A wire network of four cells at flux 1/8 per square

1 2 · ·
1 1 · ·
1 1 3 4
1 1 3 ·

Equal digits mark the unit squares of one cell, and thin wires follow the cells' outlines. With f = 1/8 flux quanta per square, bound the lowest eigenvalue λ of (−i d/ds − a)², where a is the vector potential along a wire and junctions are Kirchhoff. In a superconductor, λ sets the Little–Parks shift of Tc.

Bounds are rounded outwards (lower ones down, upper ones up). Percentages come from the printed bounds.

From the picture's lower left corner, the junctions are at A(1, 4), B(2, 3), C(2, 2), D(3, 2), E(3, 1), F(2, 0). A ring of length P whose flux is δ from an integer costs at least (2πδ/P)². Share out each wire's kinetic energy among rings:

cells enclosed | wires | P | flux | level | share | share×level ≥
1 | AB′ AF BC CF | 12 | 7/8 | π²/2304 | 3/10 | 0.0012
2 | AB AB′ | 4 | 1/8 | π²/256 | 2/5 | 0.0154
3 | CD CF DE EF | 6 | 1/4 | π²/144 | 3/10 | 0.0205
4 | DE DE′ | 4 | 1/8 | π²/256 | 1/10 | 0.0038
1, 3, 4 | AB′ AF BC CD DE′ EF | 16 | 5/4 | π²/1024 | 1/10 | 0.0009
1, 2, 3, 4 | AB AF BC CD DE′ EF | 16 | 11/8 | 9π²/4096 | 3/5 | 0.0130

No wire's shares may exceed 1 in all, and each wire collects share×level from every ring through it. The phase θ is for later.

wire | cells beside it | ℓ | θ = 2πf∫x dy | share used | cost per probability
AB | 2 | 2 | −π/2 | 1 | 0.0154 + 0.0130 = 0.0284
AB′ | 1, 2 | 2 | −π/4 | 4/5 | 0.0012 + 0.0154 + 0.0009 = 0.0175
AF | 1 | 7 | 0 | 1 | 0.0012 + 0.0009 + 0.0130 = 0.0151
BC | 1 | 1 | −π/2 | 1 | 0.0012 + 0.0009 + 0.0130 = 0.0151
CD | 3 | 1 | 0 | 1 | 0.0205 + 0.0009 + 0.0130 = 0.0344
CF | 1, 3 | 2 | −π | 3/5 | 0.0012 + 0.0205 = 0.0217
DE | 3, 4 | 1 | −3π/4 | 2/5 | 0.0205 + 0.0038 = 0.0243
DE′ | 4 | 3 | −π | 4/5 | 0.0038 + 0.0009 + 0.0130 = 0.0177
EF | 3 | 2 | −3π/4 | 1 | 0.0205 + 0.0009 + 0.0130 = 0.0344

The cheapest wire bounds the whole, so λ ≥ 0.0151, set by AF and BC. From above, London's trial state has constant modulus. If its phase winds (1, 0, 0, 0) times around the cells, its loop currents 2πj obey Kirchhoff's equations, with lengths as resistances and winding − flux as the source:

12j₁ − 2j₂ − 2j₃ = 1 − 7/8
−2j₁ + 4j₂ = −1/8
−2j₁ + 6j₃ − j₄ = −1/4
−j₃ + 4j₄ = −1/8

Thus j ≈ (−0.00343, −0.03296, −0.05011, −0.04378), and Σj×(right side) ≈ 0.02169. Times 4π², over the total length 21, this gives λ ≤ 0.04078. The windings (1, 0, 1, 0) give the next-lowest value, 0.2015.

Solving on each wire gives an exact count. The levels below k² number Σ⌊kℓ/π⌋ plus the negative pivots of the Hermitian matrix with diagonal Σ cot kℓ and off-diagonals −Σexp(iθ)/sin kℓ.

Here every kℓ is below π, so only the pivots count.

k | pivots, A to F | count
0.1876 | 5.34, 5.59, 7.93, 8.49, 3.92, 0.0043 | 0
0.1877 | 5.34, 5.58, 7.92, 8.49, 3.92, −0.00077 | 1

The count gives 0.035193 ≤ λ ≤ 0.035232. The rings reach 43% of that upper bound, and London's exceeds it by 16%.

The three methods at this and other fields:

flux f | rings' bound, best shares | λ | London's bound | windings
1/20 | 0.0192 | 0.0343 to 0.0344 | 0.0378 | (0, 0, 0, 0)
1/10 | 0.0151 | 0.0297 to 0.0298 | 0.0314 | (1, 0, 0, 0)
1/8 | 0.0162 | 0.035193 to 0.035232 | 0.0408 | (1, 0, 0, 0)
1/5 | 0.0367 | 0.0857 to 0.0858 | 0.126 | (2, 0, 0, 0)
3/10 | 0.0387 | 0.0838 to 0.0839 | 0.123 | (2, 0, 1, 0)
2/5 | 0.0229 | 0.0838 to 0.0839 | 0.154 | (3, 0, 1, 0)
1/2 | 0.0618 | 0.0913 to 0.0914 | 0.248 | (4, 0, 1, 0)